The order of 3 forms of C₂H₃N₃, by two-sided energy bounds

A. 2H-1,2,3-Triazole, C₂H₃N₃, is the planar ring N–NH–N–CH–CH, numbered 1 to 5 in that order. The ring atoms lie on a circle in the yz plane, with z pointing from its centre to N2 and numbers increasing from +z towards +y, and outside bonds are radial. Its bonds, and their symmetric copies, are N1–N2 = 1.32, N3–C4 = 1.32, C4–C5 = 1.43, N–H = 1.01 and C–H = 1.09 Å. Its state is the lowest ¹A₁ in C₂v, from π₁² π₂² π₃².
B. 1H-1,2,4-Triazole, C₂H₃N₃, is the planar ring NH–N–CH–N–CH, numbered 1 to 5 in that order. The ring atoms lie on a circle in the yz plane, with z pointing from its centre to N1 and numbers increasing from +z towards +y, and outside bonds are radial. It has N1–N2 = 1.33, N2–C3 = 1.32, C3–N4 = 1.36, N4–C5 = 1.31, C5–N1 = 1.37, N–H = 1.01 and C–H = 1.09 Å. Its state is the lowest ¹A′ in Cs, from π₁² π₂² π₃².
C. 1H-1,2,3-Triazole, C₂H₃N₃, is the planar ring NH–N–N–CH–CH, numbered 1 to 5 in that order. The ring atoms lie on a circle in the yz plane, with z pointing from its centre to N1 and numbers increasing from +z towards +y, and outside bonds are radial. It has N1–N2 = 1.34, N2–N3 = 1.29, N3–C4 = 1.36, C4–C5 = 1.38, C5–N1 = 1.35, N–H = 1.01 and C–H = 1.09 Å. Its state is the lowest ¹A′ in Cs, from π₁² π₂² π₃².

At each geometry Ĥ is the Coulomb Hamiltonian of 6 π electrons (30 more are frozen) in 5 orbitals: the highest occupied π orbitals of restricted Hartree–Fock in cc-pVDZ, and the virtual combinations that complete the STO-3G π space by largest overlap. Its rounded integrals define a finite-basis problem, not the continuum one. Bound the energy differences, in mEh, from k Lanczos steps on each Hartree–Fock (HF) determinant. Bounds are rounded outwards. Widths are taken from the printed bounds; other table entries, intermediate steps and diagnostics use unrounded values.

As exceptions, Ritz differences, bounds on differences and percentages based on them come from bounds that are already rounded. The percentage after “at least” is rounded down.

Count each spectrum from its own HF energy (−240.788 Eh for A), so that the first Lanczos element is a₁ = 0. Later diagonal elements are a_k, and off-diagonal ones b_k. β is the second level rounded down, proved by an untimed Cholesky factorization of the whole matrix with its lowest state lifted. Percentages are the largest uncertified weights of excitations.
form | HF energy | states | second level | β | largest part of b₁² | b₁ | a₂ | b₂
A | 0 | 28 | 54% π₃ → π₄ | 249 | 21% π₂² → π₄² | 221.28 | 891.03 | 332.24
B | −26.00212 | 50 | 42% π₂ → π₄ | 270 | 18% π₃² → π₄² | 218.16 | 912.80 | 334.76
C | 2.00041 | 50 | 35% π₃ → π₄ | 249 | 16% π₂² → π₄² | 221.72 | 891.46 | 326.59

The lowest Ritz value U is an upper bound, and Temple's U − σ²/(β − U) a lower one. Lehmann's, the best from the same moments, is the lowest level after adding the diagonal element that makes β an eigenvalue. Take k = 2. For B, U = 912.80/2 − √(912.80²/4 + 218.16²) ≈ −49.46, with the residual σ = 334.76×49.46/√(218.16² + 49.46²) = 74.02, so Temple gives −49.46 − 74.02²/319.46 ≈ −66.7. Lehmann's extra element is 270 + 334.76²/(912.80 − 270 + 218.16²/270) = 406.8, which gives −64.4. For A, U = 891.03/2 − √(891.03²/4 + 221.28²) ≈ −51.93, with the residual σ = 332.24×51.93/√(221.28² + 51.93²) = 75.91, so Temple gives −51.93 − 75.91²/300.93 ≈ −71.1. Lehmann's extra element is 249 + 332.24²/(891.03 − 249 + 221.28²/249) = 380.6, which gives −68.6.

To enclose the difference between A and B (uncertified, 23.24), start from that of the HF energies, add a bound on the first one's correlation energy, and subtract the opposite bound on the second's. The correlation energies shown use Lehmann's bound:
k | ms | correlation, B | correlation, A | Ritz difference (no bound) | Temple | Lehmann | width/difference
1 | 0.2 | [−176.3, 0] | [−196.7, 0] | 26.0 | [−170.7, 202.4] | [−170.7, 202.4] | 16
2 | 0.3 | [−64.4, −49.4] | [−68.6, −51.9] | 23.5 | [4.3, 40.9] | [6.8, 38.6] | 1.4
3 | 0.4 | [−55.5, −53.2] | [−58.7, −55.9] | 23.30 | [19.8, 26.2] | [20.5, 25.7] | 0.22
4 | 0.4 | [−54.28, −53.87] | [−57.08, −56.64] | 23.23 | [22.66, 23.79] | [22.79, 23.65] | 0.037
6 | 0.6 | [−54.044, −54.030] | [−56.804, −56.793] | 23.24 | [23.223, 23.263] | [23.228, 23.254] | 0.0011

Against the uncertified −54.038 and −56.799, the printed upper bounds at k = 4 are off by 0.168 and 0.159, which cancel to 0.009 in their difference. In the enclosure they add, along with Lehmann's 0.242 and 0.281, to 0.85 before its own rounding. The first row to prove that A lies above B is k = 2. Correlation within this space lowers the difference by at least 10%.

form | largest weights (uncertified) | correlation, k = 6 | above B | kJ/mol | CCSD(T), kJ/mol
A | 93% RHF and 2.0% π₂² → π₄² | [−56.804, −56.793] | [23.228, 23.254] | [60.98, 61.06] | 55.3
B | 94% RHF and 1.7% π₃² → π₄² | [−54.044, −54.030] | 0 | 0 | 0
C | 93% RHF and 1.0% π₃² → π₄² | [−56.643, −56.628] | [25.389, 25.419] | [66.65, 66.74] | 52.2

The last column, uncertified, correlates the valence electrons in all of cc-pVDZ. It puts A 9.4% below the middle of its interval, an effect of the small space that the bounds do not cover.